Proving the ground-state spin of a 2×4 ladder as a site energy varies

The eight sites have one orbital each, and the 10 bonds are 1–2–3–4, 5–6–7–8, 1–5, 2–6, 3–7 and 4–8. The Hamiltonian is H = −t Σ hᵢⱼ + U Σ nᵢ↑nᵢ↓, where hᵢⱼ = Σσ (c†ᵢσ cⱼσ + h.c.) hops along a bond. Here t = 1 and U = 6, so energies are in units of t.

Let H(λ) be this Hamiltonian with the energy of sites 1, 4, 5 and 8 lowered by λ. E(S) is the finite model's lowest energy with eight electrons and total spin S. Which spin is lowest at each point of 4 ≤ λ ≤ 6?

Lower bounds are rounded down, intervals where the spin is proved are rounded inwards, and those that contain a crossing outwards. Percentages come from the printed intervals.

Values on a grid prove nothing in between, but each E is a minimum of functions linear in λ, and so is concave. It therefore lies above the chord through any two lower bounds, between their points, and below the straight line ⟨H(λ)⟩ of any one trial state, whose slope is that state's occupation of the shifted sites, with a minus sign. The lower bounds below come from verified Cholesky factorizations (the numbers of multiplets are 1764 for S = 0 and 2352 for S = 1; 16 s in all), and the lines from the lowest state at each point, rounded upwards.

λ | E(0) ≥ | line above E(0) | E(1) ≥ | line above E(1) | other spins ≥
4 | −20.6281 | −2.2257 − 4.6005λ | −20.4408 | −1.7166 − 4.681λ | −19.8439
5 | −25.4284 | −0.3195 − 5.0217λ | −25.3489 | 0.4182 − 5.1534λ | −24.6563
5.5 | −27.9996 | 0.943 − 5.2622λ | −27.9904 | 1.7778 − 5.4123λ | −27.1955
5.6 | −28.5281 | 1.2007 − 5.3087λ | −28.5342 | 2.0631 − 5.4637λ | −27.7139
6 | −30.6865 | 2.1899 − 5.4793λ | −30.7602 | 3.2275 − 5.6646λ | −29.8210

The lines above E(0) from λ = 4 and 5 meet at λ ≈ 4.52564, at a height of −23.0459. The nearest rival chord, under E(1), is at −23.0207 there and clears both ends too, so S = 0 on that whole interval. Between λ = 5.5 and 5.6, the chord under E(1) minus the line 0.943 − 5.2622λ above E(0) goes from 0.0087 to −0.00888, which gives S = 0 from 5.5 up to 5.549. Between λ = 5.6 and 5.5, the chord under E(0) minus the line 2.0631 − 5.4637λ above E(1) goes from 0.00552 to −0.01235, which gives S = 1 from 5.6 down to 5.57. The points were chosen one at a time, each near the middle of a long stretch that was still open. Using every interval's chords and the lines from its two ends, they decide this much:

point added | proved | share of the range left open
4 and 6 | S = 0 on (4, 4.33); S = 1 on (5.89, 6) | 78%
5 | S = 0 on (4, 5.2); S = 1 on (5.82, 6) | 31%
5.5 | S = 0 on (4, 5.53); S = 1 on (5.75, 6) | 11%
5.6 | S = 0 on (4, 5.55); S = 1 on (5.57, 6) | 1.0%

The singlet and the triplet cross somewhere in 5.55 ≤ λ ≤ 5.57. At λ = 5.6 their lines' slopes are −5.3087 and −5.4637, so raising λ favours the triplet.